Bounds on the spin states of two spin-1/2 ions joined by two ligands at 105°

The cluster has six orbitals and 10 electrons, with model parameters in eV:
- ions A and B: orbital d₁ at ε = −2; U = 6
- ligands L and M: orbitals x and y at ε = −8; U = 4, J = 0.8
Each atom has Σ εᵢnᵢ + U Σ nᵢ↑nᵢ↓, plus Kanamori's (U − 5J/2)nᵢnⱼ − 2J Sᵢ·Sⱼ + J(c†ᵢ↑c†ᵢ↓cⱼ↓cⱼ↑ + h.c.) for each pair of its orbitals. The hopping −t Σσ (c†ᵢσ cⱼσ + h.c.) has t = 0.95 for A(d₁)–L(x) and A(d₁)–M(x); t = −0.95 for B(d₁)–L(x) and B(d₁)–M(x); t = 0.73 for A(d₁)–L(y), B(d₁)–L(y), A(d₁)–M(y) and B(d₁)–M(y); t = 0.1 for A(d₁)–B(d₁).

E(S) is this finite model's lowest energy with total spin S, measured from −36 eV, the rounded minimum without hopping. Which spin is lowest, and how much of the Hilbert space does a proof need?

Bounds are rounded outwards (lower ones down, upper ones up, after a tiny safety margin that can shift even round values). Differences and percentages come from the printed numbers.

Write n(s) for an atom with n electrons and spin s. The atomic multiplets used below are
- A and B: 0(0) at 0; 1(1/2) at −2; 2(0) at 2
- L and M: 2(1) at −14.4; 2(0) at −12.8 and −11.2; 3(1/2) at −16; 4(0) at −16

Sort the states of spin S into classes by the multiplet on each atom, merging classes that differ by a symmetry of the bond pattern. If a state's parts have lengths xₖ, then ⟨H⟩ ≥ Σ fₖxₖ² − 2Σ τₖₗxₖxₗ, where fₖ is class k's atomic energy and τₖₗ, for l < k, is the norm of the hopping between two classes. So this comparison matrix's lowest eigenvalue bounds E(S) from below. The matrix has six classes for S = 0 and four classes for S = 1. Hopping within a class lowers f by the amount shown.

class | A L M B | f | τ to earlier rows, S = 0 | τ to earlier rows, S = 1 | x² at the bound, S = 0 | true weight
1 | 1(1/2) 4(0) 4(0) 1(1/2) | 0 | – | – | 0.676 | 0.764
2 | 2(0) 4(0) 3(1/2) 1(1/2) | 4 | 2.40 to 1, 0.100 within | 2.40 to 1, 0.100 within | 0.269 | 0.216
3 | 2(0) 4(0) 4(0) 0(0) | 6 | 0.200 to 1, 2.40 to 2 | no such state | 0.035 | 0.007
4 | 2(0) 3(1/2) 3(1/2) 2(0) | 8 | 1.90 to 2 | 1.90 to 2 | 0.011 | 0.008
5 | 2(0) 4(0) 2(1) 2(0) | 9.6 | no such state | 1.69 to 2 | – | –
6 | 2(0) 4(0) 2(0) 2(0) | 11.2 | 1.69 to 2 | no such state | 0.005 | 0.004
7 | 2(0) 4(0) 2(0) 2(0) | 12.8 | 1.69 to 2 | no such state | 0.004 | 0.0005

With their entries unrounded, the matrices' lowest eigenvalues are at least −1.559 and −1.271. Next, keep all states below a cut in f. Alone they give an upper bound. Keeping their coupling to the rest, whose own block is replaced by floors from its comparison matrix, gives a lower bound. For S = 0 the cuts keep 1, 9 and 15 of 21 states. The last row is a verified diagonalization, and the others took 0.06 s in all.

method | E(0) | E(1)
classes by charge alone | ≥ −1.521 | ≥ −1.271
classes by multiplet | ≥ −1.559 | ≥ −1.271
cut at 1 eV | [−1.559, 0.001] | [−1.271, 0.001]
cut at 6 eV | [−1.283, −1.126] | [−1.223, −1.116]
cut at 10 eV | [−1.283, −1.228] | [−1.223, −1.222]
all states | [−1.2826, −1.2825] | [−1.2221, −1.2220]

For S = 0 the multiplet bound misses the last row's upper end by 0.2765 eV, or 22% of |E(0)|, which measures the gain from hopping. Making the true state's couplings between classes all negative changes nothing, so the slack comes from its parts not attaining the norms and floors. Finer classes needn't help: for S = 0, splitting the charge classes by multiplet lowers the bound. The ground state is a singlet, and the triplet is 60.4 to 60.6 meV higher. Given its upper bound, the rows down to classes by charge alone already exclude the other spin shown.

With every hopping scaled, the bound by multiplet and a numerical eigenvector give these brackets.

factor | E(0) | E(1) | width/|E(0)|
0.25 | [−0.0928, −0.0896] | [−0.08932, −0.08846] | 3.6%
0.5 | [−0.383, −0.349] | [−0.3486, −0.3413] | 9.7%
1.5 | [−3.296, −2.591] | [−2.540, −2.416] | 27%
2 | [−5.303, −4.126] | [−3.996, −3.784] | 29%